A Schur complement for the transverse-field Ising model on a graph of five sites and six bonds

The bonds ⟨ij⟩ are 1–2, 1–3, 2–3, 2–4, 3–4, 3–5. With Pauli matrices, H = Σ J ZᵢZⱼ − Σ h Xᵢ. Enclose the lowest eigenvalue E₀ for
  (a) J = −3; h = 2
  (b) J = −1; h = 1

Bounds, including intermediate ones, are rounded outwards (lower ones down, upper ones up). Percentages come from the rounded numbers as printed.

(a) No off-diagonal element is positive, so by Perron–Frobenius some ground state is nonnegative and has every symmetry. Up to the site permutation (1 4), and flipping all spins, the amplitudes (with their weights) are ψ₁ on ↑↑↑↑↑ (2), ψ₂ on ↓↑↑↑↑ (4), ψ₃ on ↑↓↑↑↑ (2), ψ₄ on ↑↑↓↑↑ (2), ψ₅ on ↑↑↑↑↓ (2), ψ₆ on ↓↓↑↑↑ (4), ψ₇ on ↓↑↓↑↑ (4), ψ₈ on ↓↑↑↓↑ (2), ψ₉ on ↓↑↑↑↓ (4), ψ₁₀ on ↑↓↓↑↑ (2), ψ₁₁ on ↑↓↑↑↓ (2), ψ₁₂ on ↑↑↓↑↓ (2). The weight w counts the configurations that share an amplitude. H is symmetric for the squared norm Σ wψ², and ⟨H⟩ = Σ wψ(Hψ)/Σ wψ². On the amplitudes, H acts as
  (Hψ)₁ = −18ψ₁ − 4ψ₂ − 2ψ₃ − 2ψ₄ − 2ψ₅
  (Hψ)₂ = −2ψ₁ − 6ψ₂ − 2ψ₆ − 2ψ₇ − 2ψ₈ − 2ψ₉
  (Hψ)₃ = −2ψ₁ − 4ψ₆ − 2ψ₁₀ − 2ψ₁₁
  (Hψ)₄ = −2ψ₁ + 6ψ₄ − 4ψ₇ − 2ψ₁₀ − 2ψ₁₂
  (Hψ)₅ = −2ψ₁ − 12ψ₅ − 4ψ₉ − 2ψ₁₁ − 2ψ₁₂
  (Hψ)₆ = −2ψ₂ − 2ψ₃ − 2ψ₇ − 2ψ₉ − 2ψ₁₂
  (Hψ)₇ = −2ψ₂ − 2ψ₄ − 2ψ₆ + 6ψ₇ − 2ψ₉ − 2ψ₁₁
  (Hψ)₈ = −4ψ₂ + 6ψ₈ − 2ψ₁₀ − 2ψ₁₁ − 2ψ₁₂
  (Hψ)₉ = −2ψ₂ − 2ψ₅ − 2ψ₆ − 2ψ₇ − 2ψ₁₀
  (Hψ)₁₀ = −2ψ₃ − 2ψ₄ − 2ψ₈ − 4ψ₉ + 12ψ₁₀
  (Hψ)₁₁ = −2ψ₃ − 2ψ₅ − 4ψ₇ − 2ψ₈ + 6ψ₁₁
  (Hψ)₁₂ = −2ψ₄ − 2ψ₅ − 4ψ₆ − 2ψ₈

Single out ψ₁, which has the lowest diagonal entry. Call its index a, and write Hₐₖ for the coefficient of ψₖ in (Hψ)ₐ. The block Q of the other amplitudes has no positive off-diagonal element. So for any positive vector u, it exceeds the diagonal matrix of the ratios dₖ = (Qu)ₖ/uₖ by a sum of squares. Eliminating those amplitudes then proves H ≥ E, if E is below every dₖ and Σₖ HₐₖHₖₐ/(dₖ − E) ≤ Hₐₐ − E. With u = (7, 5, 4, 13, 3, 2, 2, 3, 2, 2, 3) the ratios are −62/7, −4, 3/2, −178/13, −40/3, −13, −15, −18, −5, −18, −50/3, and E = −19.83 passes:
  8/(−62/7 + 19.83) + 4/(−4 + 19.83) + 4/(3/2 + 19.83) + 4/(−178/13 + 19.83) ≤ 1.8210 ≤ −18 + 19.83 = 1.83.

For an upper bound, ψ = (29, 5, 3, 3, 9, 1, 1, 1, 2, 1, 1, 2) has Hψ = (−572, −98, −66, −50, −180, −26, −18, −22, −34, −10, −24, −30) and ⟨H⟩ = (−33176 − 1960 − 396 − 300 − 3240 − 104 − 72 − 44 − 272 − 20 − 48 − 120)/(1682 + 100 + 18 + 18 + 162 + 4 + 4 + 2 + 16 + 2 + 2 + 8) ≤ −19.6987. Second-order perturbation theory, Hₐₐ − Σₖ HₐₖHₖₐ/(Hₖₖ − Hₐₐ), gives −18 − 2/3 − 2/9 − 1/6 − 2/3 ≈ −19.722, within the bounds.

Hence −19.83 ≤ E₀ ≤ −19.6987, a gap of 7.7% of the trial energy's depth below the best unsymmetrized configuration (at −18). Numerically (uncertified) E₀ ≈ −19.7208, so the lower bound has 83% of the slack.

(b) Now
  (Hψ)₁ = −6ψ₁ − 2ψ₂ − ψ₃ − ψ₄ − ψ₅
  (Hψ)₂ = −ψ₁ − 2ψ₂ − ψ₆ − ψ₇ − ψ₈ − ψ₉
  (Hψ)₃ = −ψ₁ − 2ψ₆ − ψ₁₀ − ψ₁₁
  (Hψ)₄ = −ψ₁ + 2ψ₄ − 2ψ₇ − ψ₁₀ − ψ₁₂
  (Hψ)₅ = −ψ₁ − 4ψ₅ − 2ψ₉ − ψ₁₁ − ψ₁₂
  (Hψ)₆ = −ψ₂ − ψ₃ − ψ₇ − ψ₉ − ψ₁₂
  (Hψ)₇ = −ψ₂ − ψ₄ − ψ₆ + 2ψ₇ − ψ₉ − ψ₁₁
  (Hψ)₈ = −2ψ₂ + 2ψ₈ − ψ₁₀ − ψ₁₁ − ψ₁₂
  (Hψ)₉ = −ψ₂ − ψ₅ − ψ₆ − ψ₇ − ψ₁₀
  (Hψ)₁₀ = −ψ₃ − ψ₄ − ψ₈ − 2ψ₉ + 4ψ₁₀
  (Hψ)₁₁ = −ψ₃ − ψ₅ − 2ψ₇ − ψ₈ + 2ψ₁₁
  (Hψ)₁₂ = −ψ₄ − ψ₅ − 2ψ₆ − ψ₈

Single out ψ₁. With u = (11, 8, 7, 19, 5, 4, 4, 6, 3, 5, 6) the ratios are −41/11, −9/4, −3/7, −99/19, −7, −13/2, −7, −7, −19/3, −29/5, −20/3, and E = −7.36 passes:
  2/(−41/11 + 7.36) + 1/(−9/4 + 7.36) + 1/(−3/7 + 7.36) + 1/(−99/19 + 7.36) ≤ 1.3558 ≤ −6 + 7.36 = 1.36.

For an upper bound, ψ = (29, 8, 5, 4, 13, 3, 2, 3, 4, 2, 3, 4) has Hψ = (−212, −57, −40, −31, −96, −23, −18, −19, −28, −12, −19, −26) and ⟨H⟩ = (−12296 − 1824 − 400 − 248 − 2496 − 276 − 144 − 114 − 448 − 48 − 114 − 208)/(1682 + 256 + 50 + 32 + 338 + 36 + 16 + 18 + 64 + 8 + 18 + 32) = −9308/1275 ≤ −7.3003. Second-order perturbation theory gives −6 − 1/2 − 1/6 − 1/8 − 1/2 ≈ −7.292, provably too high.

Hence −7.36 ≤ E₀ ≤ −7.3003, a gap of 4.6% of the trial energy's depth below the best unsymmetrized configuration (at −6). Numerically E₀ ≈ −7.3082, so the lower bound has 87% of the slack.